Pairing of 14 active electrons in shells of a spherical metal cluster: quasi-spin bounds

Above four frozen levels, the model keeps six levels (1f, 2p, 1g, 2d, 1h, 3s) at ε = 0, 1.1, 1.8, 3.4, 3.9, 4 (in model units), with room for Ω = 7, 3, 9, 5, 11, 1 time-reversed pairs. All 14 electrons are paired (seniority 0). With p_j pairs in level j, and S₊ = Σ S_j₊ creating a pair in any state,
H = 2.2 p₂ + 3.6 p₃ + 6.8 p₄ + 7.8 p₅ + 8 p₆ − G S₊S₋, G = 0.3.
Bound the lowest energy E in this sector.

Bounds are rounded outwards (lower ones down, upper ones up), and the terms that go into them to the safe side. Gaps come from the printed numbers, unless stated otherwise.

The levels are quasi-spins 7/2, 3/2, 9/2, 5/2, 11/2, 1/2, with S_j₊S_j₋ = p_j(Ω_j − p_j + 1). The Fermi sea p = (7, 0, 0, 0, 0, 0) gives E ≤ 0 − 0.3·(7·1) = −2.1. The total quasi-spin is ≤ 18, so its Casimir gives S₊S₋ ≤ 7·30 = 210 and E ≥ 0 − 0.3·210 = −63. The state φ that attains 210 fills each level to 7/36, and has energy (7/36)·166.8 − 63 ≤ −30.5.

Schur complement. The state φ draws 7 of 36 places without replacement, so its energy variance is (7·29/35)·[1095.6/36 − (166.8/36)²] ≤ 52.01. Orthogonal to φ the quasi-spin is ≤ 17, so S₊S₋ ≤ 6·29 and H ≥ 0 − 0.3·174 = −52.2. With φ's energy rounded down, the lower root of (−30.57 − E)(−52.2 − E) = 52.01 gives E ≥ −54.4.

Cooper pairs as bosons. Since p_j ≥ S_j₊S_j₋/Ω_j, Cauchy–Schwarz shows that each pair has at least the energy z, for any z < 0 with G Σ Ω_j/(2ε_j − z) ≤ 1. At z = −7.05 that sum is 0.3·(7/7.05 + 3/9.25 + 9/10.65 + 5/13.85 + 11/14.85 + 1/15.05) < 1, so E ≥ 7·(−7.05) ≥ −49.4.

Two-level pieces. Write H as a sum of five pieces, each with one step of the spectrum and a share of G, so that E is at least the sum of their minima. With q pairs above level k, a piece is tridiagonal in q, for two quasi-spins that Perron–Frobenius makes maximal.
k | piece | quasi-spins | q | lowest ≥
1 | 2.2 q − 0.09 S₊S₋ | 7/2, 29/2 | 0 to 7 | −8.22
2 | 1.4 q − 0.06 S₊S₋ | 5, 13 | 0 to 7 | −6.76
3 | 3.2 q − 0.117 S₊S₋ | 19/2, 17/2 | 0 to 7 | −17.22
4 | 1 q − 0.03 S₊S₋ | 12, 6 | 0 to 7 | −4.90
5 | 0.2 q − 0.003 S₊S₋ | 35/2, 1/2 | 0 to 1 | −0.62
Piece 1 has diagonal (−0.63, −1.49, −1.99, −2.13, −1.91, −1.33, −0.39, 0.91) and off-diagonal −0.09·(√203, √672, √1215, √1664, √1875, √1728, √1127). Shifted by 8.22, its pivots are 7.59, 6.51, 5.39, 4.27, 3.15, 2.07, 1.06, 0.55 > 0.
Piece 2 has diagonal (−1.68, −1.96, −2, −1.8, −1.36, −0.68, 0.24, 1.4) and off-diagonal −0.06·(√728, √1500, √2160, √2576, √2640, √2268, √1400). Shifted by 6.76, its pivots are 5.08, 4.28, 3.50, 2.74, 2.01, 1.36, 0.990, 3.1 > 0.
Piece 5 has diagonal (−0.609, −0.343) and off-diagonal −0.003·(√203). Shifted by 0.62, its pivots are 0.0110, 0.11 > 0.
Summing all five, E ≥ −37.72.

Barta. No off-diagonal element of H is positive, so E is at least the least local energy Hψ/ψ of any ψ > 0. With the amplitude Π x_j^p_j on each placement of the 7 pairs, Hψ/ψ = Σ 2ε_j p_j − G[7 + (Σ p_j/x_j)(Σ (Ω_j − p_j) x_j)]. For x = 1, 0.76, 0.662, 0.509, 0.474, 0.468, the five lowest of the 484 fillings p and the highest are
(0, 0, 0, 0, 7, 0): 54.6 − 0.3·(7 + 14.768·20.147) ≥ −36.76
(0, 0, 0, 0, 6, 1): 54.8 − 0.3·(7 + 14.795·20.153) ≥ −36.75
(0, 0, 0, 1, 6, 0): 53.6 − 0.3·(7 + 14.623·20.112) ≥ −36.73
(0, 0, 0, 1, 5, 1): 53.8 − 0.3·(7 + 14.65·20.118) ≥ −36.72
(0, 0, 0, 2, 5, 0): 52.6 − 0.3·(7 + 14.478·20.077) ≥ −36.71
(4, 0, 0, 0, 2, 1): 23.6 − 0.3·(7 + 10.3562·18.049) ≥ −34.58
So E ≥ −36.76.

The projected BCS state (S₁₊ + 0.78 S₂₊ + 0.68 S₃₊ + 0.51 S₄₊ + 0.47 S₅₊ + 0.46 S₆₊)⁷|0⟩/7! has a squared norm of about 33870, the t⁷ coefficient of (1 + t)⁷ (1 + 0.6084 t)³ (1 + 0.4624 t)⁹ (1 + 0.2601 t)⁵ (1 + 0.2209 t)¹¹ (1 + 0.2116 t). It has ⟨p⟩ ≈ 2.53, 0.757, 1.82, 0.617, 1.17, 0.102 and, from unrounded values, Σ 2ε_j⟨p_j⟩ ≤ 22.3771 and ⟨S₊S₋⟩ ≥ 193.0901, so E ≤ 22.3771 − 0.3·193.0901 ≤ −35.549. Barta's least and greatest local energies Hψ/ψ for a converged ψ > 0 (484 components, 20 ms) give −35.553 ≤ E ≤ −35.552, with ⟨p⟩ ≈ 2.53, 0.758, 1.81, 0.616, 1.18, 0.104. That upper bound is a gain of 33.452 on the sea, of which this projected state misses 0.0090%.

The column G = 0.3 gives the gap from each lower bound above to −35.552, as a share of that gain. The other two use their own gains, and retuned, unrounded bounds.
method | G = 0.075 | G = 0.3 | G = 1.2 | time
Casimir | 2268% | 82% | 15% | <1 ms
Schur | 2106% | 56% | 1.1% | <1 ms
bosons | 312% | 41% | 8.8% | 0.1 s
two-level pieces | 274% | 6.5% | 0.26% | 90 ms
Barta | 247% | 3.6% | 0.12% | 40 ms